The ²H terms of i²³ with a reversed quadrupole force: a test of Hund's first rule by pair counting

23 electrons occupy the 26 states of one l = 6 shell, without spin–orbit coupling. With n_λ the number of pairs of orbital angular momentum λ,
H = 100 n₀ − 60 n₁ − 38 n₂ − 68 n₃ − 30 n₄ − 29 n₅ + 14 n₆ + 19 n₇ + 50 n₈ + 34 n₉ + 39 n₁₀ − 26 n₁₁ − 34 n₁₂,
scaled and rounded from Coulomb repulsion on a sphere's surface, with the monopole part dropped and the quadrupole part reversed. Bound E, the lowest of the four ²H terms, and compare it with the term that Hund's rules pick.

Bounds are rounded outwards (lower ones down, upper ones up), the certificate's collected terms down, and the distance to Hund's term down. Gaps and percentages come from the printed numbers.

Hund's term ⁴U occurs once and contains the determinant with m = 6, …, −6 up and m = 6, 5, 4, 3, 2, 1, 0, −1, −2, −3 down. That has n₀ = 10/13, n₁ = 90/13, n₂ = 50/13, n₃ = 210/13, n₄ = 90/13, n₅ = 330/13, n₆ = 10, n₇ = 450/13, n₈ = 170/13, n₉ ≈ 44.56, n₁₀ = 210/13, n₁₁ ≈ 55.36 and n₁₂ = 250/13, so, from the unrounded numbers, E(⁴U) ≈ −1023.604.

Minimizing ⟨H⟩ over mean n_λ ≥ 0, under conditions that every state obeys, bounds E from below. Of the 253 pairs, spin 1/2 makes Y = n₁ + n₃ + n₅ + n₇ + n₉ + n₁₁ = S(S + 1)/2 + 3·23·21/8 = 363/2 triplets. L = 5 fixes X = 2 n₁ + 6 n₂ + 12 n₃ + 20 n₄ + 30 n₅ + 42 n₆ + 56 n₇ + 72 n₈ + 90 n₉ + 110 n₁₀ + 132 n₁₁ + 156 n₁₂ at 30 + 23·21·42 = 20316. So E ≥ −12328.6, at n₃ = 123.3, n₁₁ = 291/5 and n₁₂ = 143/2. The squares of the charge and spin multipoles of rank k ≤ 12 can't be negative: G_k = 23 + 2 Σ R_k n_λ ≥ 0 and G′_k = 69 + 2 (Σ_(λ odd) − 3 Σ_(λ even)) R_k n_λ ≥ 0, with the 6j symbol R_k = 13(−1)^λ{6 6 λ; 6 6 k}. The three holes form pairs too. In a channel of w = 2λ + 1 (singlet) or 3(2λ + 1) (triplet) states, reordering the operators counts h_λ = n_λ + w(1 − 2·23/26) ≥ 0 of them, so n₀ ≥ 10/13, n₁ ≥ 90/13, n₂ ≥ 50/13, n₃ ≥ 210/13, n₄ ≥ 90/13, n₅ ≥ 330/13, n₆ ≥ 10, n₇ ≥ 450/13, n₈ ≥ 170/13, n₉ ≥ 570/13, n₁₀ ≥ 210/13, n₁₁ ≥ 690/13 and n₁₂ ≥ 250/13. With v particles unpaired (the seniority), the quasi-spin Casimir gives n₀ = (23 − v)(5 − v)/52. Only v = 3 occurs here, so n₀ = 10/13.

Each step imposes the violated condition that raises the bound most. Only the closest runners-up are named, and bounds come from the unrounded minima.
1. Imposing n₉ ≥ 570/13 gives E ≥ −9053.3, at n₃ ≈ 107.95, n₉ = 570/13, n₁₁ = 297/10 and n₁₂ = 143/2. In its place, n₇ ≥ 450/13 would give −9850.2, G′₁₂ (which was −28) would give −10441.1 and G′₃ (which was −212) would give −10505.8.
2. Imposing n₇ ≥ 450/13 gives E ≥ −6574.9, at n₃ ≈ 86.03, n₇ = 450/13, n₉ = 570/13, n₁₁ ≈ 17.01 and n₁₂ = 143/2. In its place, G′₂ (which was −116) would give −7166.9, G′₃ (which was −194) would give −7386.6 and G′₁ (which was −444) would give −7547.4.
3. G′₂ = 69 − (2310 n₀ − 715 n₁ + 1827 n₂ − 460 n₃ + 840 n₄ − 85 n₅ − 315 n₆ + 266 n₇ − 1110 n₈ + 385 n₉ − 825 n₁₀ + 1452 n₁₂)/385 is −166 there. Imposing G′₂ ≥ 0 gives E ≥ −3870.2, at n₃ ≈ 74.39, n₇ = 450/13, n₉ = 570/13, n₁₀ ≈ 30.36, n₁₁ ≈ 28.64 and n₁₂ ≈ 41.14. In its place, G′₁ (which was −444) would give −5069.0.
4. G₁₂ ≈ 23 + 2 n₀ − 1.7143 n₁ + 1.2571 n₂ − 0.7857 n₃ + 0.416 n₄ − 0.1849 n₅ + 0.0681 n₆ − 0.0204 n₇ + 0.0049 n₈ − 0.0009 n₉ + 0.0001 n₁₀ − 1×10⁻⁵ n₁₁ + 4×10⁻⁷ n₁₂ is −36.2 there. Imposing G₁₂ ≥ 0 gives E ≥ −2533.8, at n₃ ≈ 43.14, n₄ ≈ 27.98, n₇ = 450/13, n₉ = 570/13, n₁₀ ≈ 29.15, n₁₁ ≈ 59.90 and n₁₂ ≈ 14.37. In its place, G′₁ (which was −311) would give −2708.1.
5. Imposing n₅ ≥ 330/13 gives E ≥ −1868.1, at n₃ ≈ 31.70, n₄ ≈ 17.64, n₅ = 330/13, n₇ = 450/13, n₉ = 570/13, n₁₀ ≈ 33.29, n₁₁ ≈ 45.96 and n₁₂ ≈ 20.56. In its place, G₆ (which was −40) would give −2057.9.
6. Imposing n₁₁ ≥ 690/13 gives E ≥ −1563.7, at n₃ = 639/26, n₄ ≈ 24.02, n₅ = 330/13, n₇ = 450/13, n₉ = 570/13, n₁₀ ≈ 33.02, n₁₁ = 690/13 and n₁₂ ≈ 14.47. In its place, G′₁ (which was −69) would give −1609.2.
7. G′₁₁ = 69 + (624036 n₀ + 118864 n₁ − 81719 n₃ − 302841 n₄ − 76912 n₅ − 127512 n₆ − 17710 n₇ − 16698 n₈ − 1288 n₉ − 624 n₁₀ − 21 n₁₁ − 3 n₁₂)/104006 is −45.7 there. Imposing G′₁₁ ≥ 0 gives E ≥ −1410.8, at n₁ ≈ 12.78, n₂ ≈ 5.27, n₃ ≈ 11.80, n₄ ≈ 16.80, n₅ = 330/13, n₇ = 450/13, n₉ = 570/13, n₁₀ ≈ 34.39, n₁₁ = 690/13 and n₁₂ ≈ 15.04. In its place, n₀ ≥ 10/13 would give −1422.6.
8. Imposing n₀ ≥ 10/13 gives E ≥ −1323.4, at n₀ = 10/13, n₁ ≈ 12.46, n₂ ≈ 3.36, n₃ ≈ 12.12, n₄ ≈ 18.17, n₅ = 330/13, n₇ = 450/13, n₉ = 570/13, n₁₀ ≈ 34.04, n₁₁ = 690/13 and n₁₂ ≈ 15.17. In its place, n₈ ≥ 170/13 would give −1360.5.
9. Imposing n₈ ≥ 170/13 gives E ≥ −1273.0, at n₀ = 10/13, n₁ ≈ 10.30, n₂ ≈ 2.41, n₃ ≈ 14.28, n₄ ≈ 16.05, n₅ = 330/13, n₇ = 450/13, n₈ = 170/13, n₉ = 570/13, n₁₀ ≈ 19.98, n₁₁ = 690/13 and n₁₂ ≈ 19.21. In its place, G₄ (which was −3.4) would give −1304.6.
10. Imposing n₂ ≥ 50/13 gives E ≥ −1234.2, at n₀ = 10/13, n₁ ≈ 7.70, n₂ = 50/13, n₃ ≈ 16.88, n₄ ≈ 14.33, n₅ = 330/13, n₇ = 450/13, n₈ = 170/13, n₉ = 570/13, n₁₀ ≈ 20.97, n₁₁ = 690/13 and n₁₂ ≈ 18.51. In its place, G₉ (which was −6.9) would give −1272.0.
11. Imposing n₆ ≥ 10 gives E ≥ −1223.1, at n₀ = 10/13, n₁ ≈ 4.66, n₂ = 50/13, n₃ ≈ 19.92, n₄ ≈ 8.11, n₅ = 330/13, n₆ = 10, n₇ = 450/13, n₈ = 170/13, n₉ = 570/13, n₁₀ ≈ 15.22, n₁₁ = 690/13 and n₁₂ ≈ 20.48. In its place, G′₈ (which was −30) would give −1224.7.
12. Imposing n₁₀ ≥ 210/13 gives E ≥ −1186.4, at n₀ = 10/13, n₁ ≈ 2.21, n₂ ≈ 5.20, n₃ ≈ 22.37, n₄ ≈ 6.49, n₅ = 330/13, n₆ = 10, n₇ = 450/13, n₈ = 170/13, n₉ = 570/13, n₁₀ = 210/13, n₁₁ = 690/13 and n₁₂ ≈ 19.82. In its place, n₁ ≥ 90/13 would give −1222.1.
13. Imposing n₁ ≥ 90/13 gives E ≥ −1158.0, at n₀ = 10/13, n₁ = 90/13, n₂ ≈ 6.14, n₃ = 459/26, n₄ ≈ 5.10, n₅ = 330/13, n₆ = 10, n₇ = 450/13, n₈ = 170/13, n₉ = 570/13, n₁₀ = 210/13, n₁₁ = 690/13 and n₁₂ ≈ 20.26. In its place, G₁₁ (which was −7.7) would give −1158.2.
14. Imposing n₄ ≥ 90/13 gives E ≥ −1144.1, at n₀ = 10/13, n₁ = 90/13, n₂ ≈ 4.49, n₃ = 459/26, n₄ = 90/13, n₅ = 330/13, n₆ = 10, n₇ = 450/13, n₈ = 170/13, n₉ = 570/13, n₁₀ = 210/13, n₁₁ = 690/13 and n₁₂ ≈ 20.09. In its place, G₈ (which was −1.0) would give −1152.9.
Now all 37 hold. For a certificate, subtract the conditions with rounded multipliers, collect terms, and give all 253 pairs the lowest coefficient:
H ≥ H − 99.92 h₉ − 85.827 h₇ − 38.52 h₅ − 38.8 h₁₁ − 138.16 h₀ − 86.24 h₈ − 51.04 h₆ − 74.227 h₁₀ − 8.2667 h₁ − 7.6267 h₄ + 30.16 (Y − 363/2) − 0.026667 (X − 20316)
≥ 8510.4826 − 38.1600 n₀ − 38.1601 n₁ − 38.1601 n₂ − 38.1601 n₃ − 38.1601 n₄ − 38.1601 n₅ − 38.1601 n₆ − 38.1604 n₇ − 38.1601 n₈ − 38.1601 n₉ − 38.1604 n₁₀ − 38.1601 n₁₁ − 38.1601 n₁₂
≥ 8510.4826 − 253·38.1604 ≥ −1144.1.

The best ²H vector in 48 determinants, with n_λ ≈ 0.77, 7.02, 4.70, 16.52, 7.55, 25.42, 10.02, 34.62, 13.08, 43.85, 16.15, 54.07, 19.23, gives E ≤ −1096.5. Its excess of 47.6 over −1144.1 comes from the certificate's terms (multiplier times value in the unrounded state), led by 38.8·0.993 for h₁₁ (81%), 7.6267·0.628 for h₄ (10%), 38.52·0.0395 for h₅ (3%) and 51.04·0.0201 for h₆ (2%). The linear program (20 ms) leaves a gap of 65% of 72.8, that vector's distance to ⁴U. For O cubic in the fermion operators, O†O + OO† ≥ 0 has no three-body part. These T1 and T2 conditions (0.3 s) don't change the figure.
So −120.5 ≤ E − E(⁴U) ≤ −72.8. The trial state proves that ⁴U isn't the ground term.

Lower and upper bounds on the lowest term of each of these types, measured from ⁴U:
term | how many | linear program | + T1, T2 | at most
²P | 1 | −121.2 | −121.2 | 49.7
²D | 2 | −121.1 | −121.1 | 37.2
²F | 2 | −121.0 | −121.0 | 15.1
²G | 3 | −120.7 | −120.7 | −23.3
²H | 4 | −120.5 | −120.5 | −72.8
²I | 4 | −120.2 | −120.2 | −101.8
²K | 4 | −119.8 | −119.8 | −106.1
²L | 4 | −119.4 | −119.4 | −84.5
²M | 3 | −118.9 | −118.9 | −50.0